The monomer–dimer gas on the dual martini lattice with two types of bond

The infinite dual martini lattice has sites A and B in each cell (r₁,r₂). With a bare letter meaning cell 0, the bonds of type 1 are the translates of A–A(1,0), A–A(0,1), A–B, A–B(−1,0) and A–B(0,−1); those of type 2 are the translates of A–A(1,−1). Dimers cover bonds, no two sharing a site, with activity z on type 1 and 2z on type 2, where z = 1. Bound the pressure p = lim (ln Z)/N per site.

Bounds are rounded outwards (lower ones down, upper ones up), and the gaps between them come from the printed numbers.

By Heilmann–Lieb the matching polynomial's roots are real, with squares x ≤ 4×10 = 40, as a path continues along bonds of total weight at most 10. So p is the mean of g(x) = ½ ln(1 + x), whose derivatives alternate in sign. By Godsil, ⟨xᵏ⟩ counts closed walks of length 2k on the tree of self-avoiding paths, each outward step weighted by its activity over z.

From A, the paths of 1, 2, … steps weigh 11, 82, 564, 3752, and the closed walks of 2, 4, … steps 11, 11² + 4×10 + 3×2 + 2×2×9 = 203, 11³ + 2×11×82 + 4×10² + 3×2² + 2×2×9² + 564 = 4435, then 105219 and 2620019.
From B, the paths of 1, 2, … steps weigh 3, 30, 232, 1612, and the closed walks of 2, 4, … steps 3, 3² + 3×10 = 39, 3³ + 2×3×30 + 3×10² + 232 = 739, then 16287 and 387975.
With five rings of 3 bonds per cell, of total weight 8, the mean first departs from that on the tree of all non-reversing paths at k = 3: 2611 − 6×8/2 = 2587.

For k = 0, 1, …, the moments mₖ = ⟨xᵏ⟩ begin 1, 7, 121, 2587, 60753, 1503997, 38510365, 1009428119. The means of (40 − x)xᵏ begin 33, 159, 2253, 42727, 926123, 21649515.

A Gauss, Radau or Lobatto rule replaces the spectrum by a few weighted nodes with the same moments up to order K, fixing none, one or both ends of x's range as nodes. The others are the roots of a polynomial that is orthogonal under the weight which vanishes at those ends. The rule integrates a Hermite interpolant of g, whose remainder has one sign, so rules with a node at 0 give lower bounds and the others upper bounds.
K = 1: Lobatto gives (33/40) g(0) + (7/40) g(40), so p ≥ 0.324.
   Gauss gives g(7), so p ≤ 1.040.
K = 2: Radau gives (72/121) g(0) + (49/121) g(121/7), so p ≥ 0.588.
   Radau gives (121/129) g(53/11) + (8/129) g(40) ≈ 0.82589 + 0.11515, so p ≤ 0.942.
K = 3: Lobatto gives 0.5445 g(0) + 0.43442 g(751/53) + 0.02111 g(40) ≈ 0 + 0.5907 + 0.0392, so p ≥ 0.629.
   Gauss, from the roots of 6x² − 145x + 289, gives 0.7570 g(2.192) + 0.24304 g(21.975) ≈ 0.4393 + 0.3809, so p ≤ 0.821.
K = 4: Radau, from the roots of 867x² − 28061x + 164636, gives 0.4441 g(0) + 0.39556 g(7.6980) + 0.160330 g(24.6676) ≈ 0 + 0.42782 + 0.26015, so p ≥ 0.687.
   Radau, from the roots of 4089x² − 87647x + 143132, gives 0.716719 g(1.78104) + 0.275616 g(19.6538) + 0.007665 g(40) ≈ 0.36654 + 0.41727 + 0.01423, so p ≤ 0.799.
K = 5: Lobatto, from the roots of 858792x² − 25494813x + 130479295, gives 0.4190 g(0) + 0.3913 g(6.573) + 0.1871 g(23.11) + 0.002588 g(40) ≈ 0 + 0.3961 + 0.2977 + 0.0048, so p ≥ 0.698.
   Gauss, from the roots of 36558x³ − 1443660x² + 13235959x − 12544399, gives 0.61568 g(1.069) + 0.26725 g(12.28) + 0.11707 g(26.14) ≈ 0.224 + 0.346 + 0.193, so p ≤ 0.763.

Gaps are relative to the last row's midpoint, p ≈ 0.733.
K | p ≥ | p ≤ | gap/p
6 | 0.716 | 0.756 | 5.5%
7 | 0.720 | 0.744 | 3.3%
8 | 0.726 | 0.742 | 2.2%
9 | 0.7278 | 0.7372 | 1.3%
These rules and 9 exact moments took 0.7 s. The Mayer series begins 7/2 − 121/4 + 2587/6 − 60753/8 ≈ −7190, with growing terms. Over a range of z, K = 8 gives:
z | p ≥ | p ≤
1/4 | 0.37578 | 0.37630
1/2 | 0.5370 | 0.5407
1 | 0.726 | 0.742
2 | 0.936 | 0.980
4 | 1.160 | 1.254
10 | 1.467 | 1.657

The covered share of the sites is ρ = ⟨zx/(1 + zx)⟩. Its derivatives in x alternate too, and the rules without the top node are Padé approximants. These are the first few.
ρ ≤ 7z/(1 + 7z) = 0.8750
ρ ≥ 49z/(7 + 121z) ≥ 0.3828
ρ ≤ (42z + 289z²)/(6 + 145z + 289z²) ≤ 0.7523
ρ ≥ (6069z + 91520z²)/(867 + 28061z + 164636z²) ≥ 0.5041
ρ ≤ (255906z + 5682102z² + 12544399z³)/(36558 + 1443660z + 13235959z² + 12544399z³) ≤ 0.6780
K = 9 gives 0.584 ≤ ρ ≤ 0.621. The Bethe approximation, which ignores rings, gives p ≈ 0.7353, and that is not excluded by the bounds.